Nine particles with a nuclear force without exchange: the lowest level of each permutation symmetry

Nine particles of equal mass move in the three-dimensional continuum at zero total momentum, with H = Σpᵢ²/2m + Σv(rᵢⱼ) over 36 pairs and v(r) = −51.5 exp(−(r/1.6)²). Units are MeV and fm, with ħ²/m = 41.47. Functions of their positions are sorted by Young diagrams, from the symmetric [9] to the antisymmetric [1,1,1,1,1,1,1,1,1]. Bound the bottom E of the spectrum for each diagram with at most four columns (as spin and isospin require of nucleons) and at most four rows. Which orderings follow?

Bounds are rounded outwards (lower ones down, upper ones up). Gaps come from the printed numbers.

Pairs. At zero total momentum H is the sum over pairs of ap² + v with a = 82.94/9 (Hall–Post), so an even pair is above that operator's lowest even level, and an odd pair above its lowest odd one (0 if there is none). These are at least −17.86 and −1.86. On average, even pairs outnumber odd ones by the diagram's content, Σ(column − row).
Stars. H is also half the sum, over each choice of a central particle, of the others moving independently around it in ap² + v with a = 41.47/8 (Lévy-Leblond). They must fill its levels as if each column of the diagram were one kind of fermion. Let Fₙ be the sum of the lowest n states; labels such as 1p count the levels within a partial wave. A column of length n then contributes [(9 − n)Fₙ + nFₙ₋₁]/2. The lowest states are at or above −24.85 (1s) and −10.23 (1p ×3).
diagram | content | even, odd pairs | pairs: E ≥
[4,4,1] | 6 | 21, 15 | −403.0
[4,3,2] | 3 | 19.5, 16.5 | −379.0
[4,3,1,1] | 1 | 18.5, 17.5 | −363.0
[4,2,2,1] | −1 | 17.5, 18.5 | −347.0
[3,3,3] | 0 | 18, 18 | −355.0
[3,3,2,1] | −3 | 16.5, 19.5 | −331.0
[3,2,2,2] | −6 | 15, 21 | −307.0
Stars beat pairs for none of these; for [3,2,2,2] they give 5 F₄ + 4 F₃ + 4 F₁ ≥ −558.4.

Upper bounds come from one determinant for each column, a product that has exactly that symmetry because the columns fill nested sets of oscillator orbitals, the lowest being exp(−r²/2s), filled in the order x, y, z, xx, xy, xz, yy, …. With Q quanta, their internal kinetic energy is 41.47(Q + 12)/2s, and their potential energy is a sum of Talmi integrals Iₖ, the means of v in the densities r²ᵏ exp(−r²/2s). As v is concave in r², any tangent α + λr² lies above it, and that solvable problem bounds E from the same side (envelope theory). The gap to the best lower bound is relative to the size of the lower bound.
diagram | Q | ⟨V⟩ | s | E ≤ | envelope: E ≤ | gap
[4,4,1] | 5 | (75/4)I₀ + 12I₁ + (21/4)I₂ | 0.672 | −265.1 | −104.1 | 34%
[4,3,2] | 5 | (35/2)I₀ + (29/2)I₁ + 4I₂ | 0.668 | −261.0 | −104.1 | 31%
[4,3,1,1] | 5 | (67/4)I₀ + 16I₁ + (13/4)I₂ | 0.665 | −258.6 | −104.1 | 29%
[4,2,2,1] | 5 | 16I₀ + (35/2)I₁ + (5/2)I₂ | 0.663 | −256.2 | −104.1 | 26%
[3,3,3] | 6 | 15I₀ + 15I₁ + 6I₂ | 0.712 | −195.1 | −26.4 | 45%
[3,3,2,1] | 6 | (55/4)I₀ + (35/2)I₁ + (19/4)I₂ | 0.707 | −190.8 | −26.4 | 42%
[3,2,2,2] | 6 | (51/4)I₀ + (39/2)I₁ + (15/4)I₂ | 0.703 | −187.5 | −26.4 | 39%

What follows. The bounds order 0 of the 21 pairs of diagrams.